Spin-3/2 Ising model on the checkerboard lattice, with J₁, J₂, J₂′, J₃ and D

The infinite checkerboard lattice consists of the integer points (x, y) with x + y odd, with metric R² = x² + y². Only symmetries that also keep the grid of points with x and y both even count. Each site has a doubled spin S = ±1 or ±3, and H = Σ J SᵢSⱼ + Σ D Sᵢ², counting each pair once, with couplings labelled by symmetry class.

class | R² | example | pairs per site
1 | 2 | (1,0) to (0,1) | 2
2 | 4 | (−1,0) to (1,0) | 1
2′ | 4 | (0,1) to (2,1) | 1
3 | 8 | (−1,0) to (1,2) | 2

Bound the ground-state energy per site, E₀, for (J₁, J₂, J₂′, J₃, D) = (4, 2, 1, 1, 1), (−3, 2, 2, 1, −1) and (4, 4, 3, 2, 4).

With spatial averages Q = ⟨S²⟩ and C = ⟨SᵢSⱼ⟩, the energy per site is E = 2J₁C₁ + J₂C₂ + J₂′C₂′ + 2J₃C₃ + DQ. An inequality that holds in every state of a small cluster can be averaged over all the cluster's symmetry images. That makes it a linear constraint on these moments in any configuration, periodic or not. Below, a, b, c, … are the values on a cluster's sites, in order, and brackets give the classes of their pairs. Each step adds a constraint that the last optimum violates, and minimizes E again. The steps were picked from a wider search, with the final certificate known.

For (4, 2, 1, 1, 1), E = Q + 8C₁ + 2C₂ + C₂′ + 2C₃. Term by term, E ≥ −116 at the moments (Q, C₁, C₂, C₂′, C₃) = (1, −9, −9, −9, −9).
On the pair a (0,1), b (2,1) [in class 2′], ⟨(a+b)²⟩ = 2Q + 2C₂′, so L₁ = Q + C₂′ ≥ 0. It was −8 at the last optimum; now linear programming gives E ≥ −108 at (1, −9, −9, −1, −9).
On the straight row a (0,−1), b (1,0), c (2,1) [ab, bc in class 1; ac in 3], ⟨(a+b+c)²⟩ = 3Q + 4C₁ + 2C₃ ≥ 1, as the sum is odd, so L₂ = −1 + 3Q + 4C₁ + 2C₃ ≥ 0. It was −52; now E ≥ −80 at (9, −9, −9, −9, 5).
On (−1,0), (1,0), (0,1) [ac, bc in 1; ab in 2], (a+b+c)² ≥ 1 gives L₃ = −1 + 3Q + 4C₁ + 2C₂ ≥ 0. It was −28; now E ≥ −52 at (9, −9, 5, −9, 5).
On (1,0), (0,1), (2,1) [ab, ac in 1; bc in 2′], (a+b+c)² ≥ 1 gives L₄ = −1 + 3Q + 4C₁ + 2C₂′ ≥ 0. It was −28, but (9, −2, −9, −9, −9) still reaches −52.
On (−1,0), (1,0), (1,2) [ab in 2; bc in 2′; ac in 3], (a+b+c)² ≥ 1 gives L₅ = −1 + 3Q + 2C₂ + 2C₂′ + 2C₃ ≥ 0. It was −28; now E ≥ −142/3 at (9, −13/3, −13/3, −13/3, −13/3).
On the sites of L₂, ab + ac + bc ≥ −9 in all 4³ states, so L₆ = 9 + 2C₁ + C₃ ≥ 0. It was −4; now E ≥ −122/3 at (9, −11/3, −17/3, −17/3, −5/3).
On the square a (0,−1), b (−1,0), c (1,0), d (0,1) [ab, ac, bd, cd in 1; ad, bc in 2], ⟨(a+b+c+d)²⟩ = 4Q + 8C₁ + 4C₂, so L₇ = Q + 2C₁ + C₂ ≥ 0. It was −4; now E ≥ −34 at (9, −3, −3, −7, −3).
On the centred square a (0,−1), b (2,−1), c (1,0), d (0,1), e (2,1) [ac, bc, cd, ce in 1; ad, be in 2; ab, de in 2′; ae, bd in 3], ⟨(a+b+2c+d+e)²⟩ = 8Q + 16C₁ + 4C₂ + 4C₂′ + 4C₃, so L₈ = 2Q + 4C₁ + C₂ + C₂′ + C₃ ≥ 0. It was −7; now E ≥ −27 at (9, −13/2, 4, 0, 4).
The certificate is E + 27 = L₆ + L₇ + L₈ + 2(9 − Q), in which no term is negative. From above, a search of periodic cells suggests S = −3 where 3x + y ≡ 1, 3 mod 8; otherwise S = +3 (8-site cell). Per cell SᵢSⱼ sums to −72 over 16, 0 over 8, 0 over 8 and 0 over 16 pairs, and the moments are (9, −9/2, 0, 0, 0), so E₀ = −27.
Relative to the ordering energy (a uniformly random configuration’s energy minus this one’s), 5 + 27 = 32, the gap went 278%, 253%, 166%, 78%, 78%, 64%, 43%, 22%, 0, and dropping one constraint reopens it to 13% (L₆), 13% (L₇) or 22% (L₈). The simpler choice of S = −3 where x ≡ 0 mod 2; otherwise S = +3 (2-site cell) has moments (9, −9, 9, 9, 9), so the certificate's nonzero term is L₈ = 9, and it lies 9 above the lower bound.

For (−3, 2, 2, 1, −1), E = −Q − 6C₁ + 2C₂ + 2C₂′ + 2C₃. With L₁ to L₈, E ≥ −89 at (9, 9, −9, −9, 5).
On the sites of L₄, (b+c−a)² ≥ 1 gives L₉ = −1 + 3Q − 4C₁ + 2C₂′ ≥ 0. It was −28, but (9, 9, −9, 5, −9) still reaches −89.
On the sites of L₂, (a−b+c)² ≥ 1 gives L₁₀ = −1 + 3Q − 4C₁ + 2C₃ ≥ 0. It was −28; now E ≥ −68 at (9, 11/2, −9, −2, −2).
On the sites of L₃, (a+b−c)² ≥ 1 gives L₁₁ = −1 + 3Q − 4C₁ + 2C₂ ≥ 0. It was −14; now E ≥ −61 at (9, 13/3, −13/3, −13/3, −13/3).
On the sites of L₂, −ab + ac − bc ≥ −9 in all 4³ states, so L₁₂ = 9 − 2C₁ + C₃ ≥ 0. It was −4; now E ≥ −57 at (9, 11/3, −17/3, −17/3, −5/3).
On the square a (1,0), b (0,1), c (2,1), d (1,2) [ab, ac, bd, cd in 1; ad, bc in 2′], ⟨(a−b−c+d)²⟩ = 4Q − 8C₁ + 4C₂′, so L₁₃ = Q − 2C₁ + C₂′ ≥ 0. It was −4; now E ≥ −53 at (9, 3, −7, −3, −3).
On the sites of L₇, ⟨(b+c−a−d)²⟩ = 4Q − 8C₁ + 4C₂, so L₁₄ = Q − 2C₁ + C₂ ≥ 0. It was −4; now E ≥ −49 at (9, 7/3, −13/3, −13/3, −13/3).
On the centred square a (0,−1), b (2,−1), c (1,0), d (0,1), e (2,1), add these lines, whose means follow the arrows:
  −(ac + bc + cd + ce) → −4C₁
  ad + be → 2C₂
  ab + de → 2C₂′
  ae + bd → 2C₃
Over 4⁵ states the least sum is −18, so L₁₅ = 9 − 2C₁ + C₂ + C₂′ + C₃ ≥ 0. It was −26/3; now E ≥ −36 at (9, 9/2, 0, 0, 0).
The certificate is E + 36 = (1/2)L₁₂ + (1/2)L₁₃ + (1/2)L₁₄ + (3/2)L₁₅ + 2(9 − Q). Take S = −3 where x − y ≡ 1, 3 mod 8; otherwise S = +3 (8-site cell). Per cell SᵢSⱼ sums to 72 over 16, 0 over 8, 0 over 8 and 0 over 16 pairs, which matches the optimum, so E₀ = −36.
Relative to the ordering energy, −5 + 36 = 31, the gap went 171%, 171%, 103%, 81%, 68%, 55%, 42%, 0, and dropping one constraint reopens it to 6.5% (L₁₂), 6.5% (L₁₃), 6.5% (L₁₄) or 42% (L₁₅). For general couplings the multipliers are (2J₃ − J₁ − J₂ − J₂′)/2 on L₁₂, (J₂′ − J₁ − J₂ − 2J₃)/2 on L₁₃, (J₂ − J₁ − J₂′ − 2J₃)/2 on L₁₄, (J₁ + J₂ + J₂′ + 2J₃)/2 on L₁₅ and −J₁ − 2J₃ − D on (9 − Q). Varying J₃ alone, the proof holds for 1/2 ≤ J₃ ≤ 3/2. Below 1/2 the structure is beaten by S = −3 where x + y ≡ 1 mod 4; otherwise S = +3 (4-site √2×√2 cell), with moments (9, 0, −9, −9, 9). Above 3/2 it is beaten by S = −3 at (1,0), (0,1), (2,1), (1,2); otherwise S = +3, with periods (4,0), (0,4) (8-site 2×2 cell), with moments (9, 0, −9, 9, −9).

For (4, 4, 3, 2, 4), E = 4Q + 8C₁ + 4C₂ + 3C₂′ + 4C₃. With L₁ to L₁₅, E ≥ −24 at (9, −3/2, −6, 0, −6).
On the sites of L₁₅, add:
  ac + bc + cd + ce → 4C₁
  ad + be → 2C₂
  ab + de → 2C₂′
  ae + bd → 2C₃
Over 4⁵ states the least sum is −18, so L₁₆ = 9 + 2C₁ + C₂ + C₂′ + C₃ ≥ 0. It was −6; now E ≥ −17 at (37/7, −11/14, −26/7, 15/7, −41/7).
On the sites of L₁₅, add:
  3(a² + b² + d² + e²) → 12Q
  2(ac + bc + cd + ce) → 8C₁
  6(ad + be) → 12C₂
  6(ab + de) → 12C₂′
  6(ae + bd) → 12C₃
Over 4⁵ states the least sum is 0, so L₁₇ = 3Q + 2C₁ + 3C₂ + 3C₂′ + 3C₃ ≥ 0. It was −8; now E ≥ −90/7 at (45/7, −27/14, −18/7, 18/7, −36/7).
On a (0,−1), b (4,−1), c (1,0), d (3,0), e (2,1), f (1,2), g (3,2), k (0,3), l (4,3), add:
  18e² + 3(a² + b² + k² + l²) → 30Q
  9(ce + de + ef + eg) + 8(ac + bd + fk + gl) → 68C₁
  cd + fg → 2C₂
  cf + dg → 2C₂′
  12(ae + be + ek + el) + cg + df → 50C₃
Over 4⁹ states the least sum is −180, so L₁₈ = 90 + 15Q + 34C₁ + C₂ + C₂′ + 25C₃ ≥ 0. It was −54/7; now E ≥ −351/28 at (45/7, −27/14, −18/7, 9/4, −135/28).
On a cluster of 7 sites, optimized weights (not listed), checked on all 4⁷ states, give L₁₉ = 63 + 21Q + 48C₁ + 28C₂ + 18C₂′ + 18C₃ ≥ 0. It was −90/7; now E ≥ −45/4 at (45/7, −27/14, −9/7, 27/28, −135/28).
On a (0,−1), b (2,−1), c (−1,0), d (1,0), e (0,1), f (2,1) [ac, ad, bd, ce, de, df in 1; ae, bf, cd in 2; ab, ef in 2′; af, be in 3; bc, cf in a further class 4, with R² = 10], ⟨(2a+2b+c+2d+2e+2f)²⟩ = 21Q + 40C₁ + 20C₂ + 16C₂′ + 16C₃ + 8C₄ ≥ 1, so −1 + 21Q + 40C₁ + 20C₂ + 16C₂′ + 16C₃ + 8C₄ ≥ 0. On a (−1,0), b (1,0), c (0,1), d (2,1), e (−1,2), f (1,2) [ac, bc, bd, ce, cf, df in 1; ab, ef in 2; ae, bf, cd in 2′; af, be in 3; ad, de in 4], ⟨(2a+2b+2c−d+2e+2f)²⟩ = 21Q + 24C₁ + 16C₂ + 12C₂′ + 16C₃ − 8C₄ ≥ 1, so −1 + 21Q + 24C₁ + 16C₂ + 12C₂′ + 16C₃ − 8C₄ ≥ 0. Adding these two cancels C₄ and leaves −2 + 42Q + 64C₁ + 36C₂ + 28C₂′ + 32C₃ ≥ 0, or L₂₀ = −1 + 21Q + 32C₁ + 18C₂ + 14C₂′ + 16C₃ ≥ 0. It was −29/2; now E ≥ −49/5 at (283/35, −24/35, −219/35, 43/7, −263/35).
The certificate is E + 49/5 = (26/75)L₁₆ + (7/150)L₁₇ + (1/30)L₁₈ + (3/50)L₁₉ + (1/10)L₂₀. Take S = −3 at (1,0), (0,1), (2,1), (1,2); otherwise S = +3, with periods (4,0), (0,4) (8-site 2×2 cell). Per cell SᵢSⱼ sums to 0 over 16, −72 over 8, 72 over 8 and −144 over 16 pairs, and the moments are (9, 0, −9, 9, −9), so −49/5 ≤ E₀ ≤ −9. The gap, (1/10)·8 = 4/5, comes from L₂₀ = 8. The search did not close it.
Relative to the ordering energy, 20 + 9 = 29, the gap went 52%, 28%, 13%, 12%, 7.8%, 2.8%, and dropping one constraint widens it to 3.0% (L₁₆), 3.1% (L₁₇), 3.1% (L₁₈), 3.5% (L₁₉) or 7.8% (L₂₀). The simpler choice of S = −3 where y ≡ 1 mod 6; S = −1 for 4; otherwise S = +1 (6-site cell) has moments (7/3, −1, −1/3, 5/3, −1), so the certificate's nonzero terms are L₁₆ = 22/3, L₁₇ = 6, L₁₈ = 202/3, L₁₉ = 200/3 and L₂₀ = 52/3, and it lies (26/75)·(22/3) + (7/150)·6 + (1/30)·(202/3) + (3/50)·(200/3) + (1/10)·(52/3) = 54/5 above the lower bound.

The searches whose results were kept took 2 s.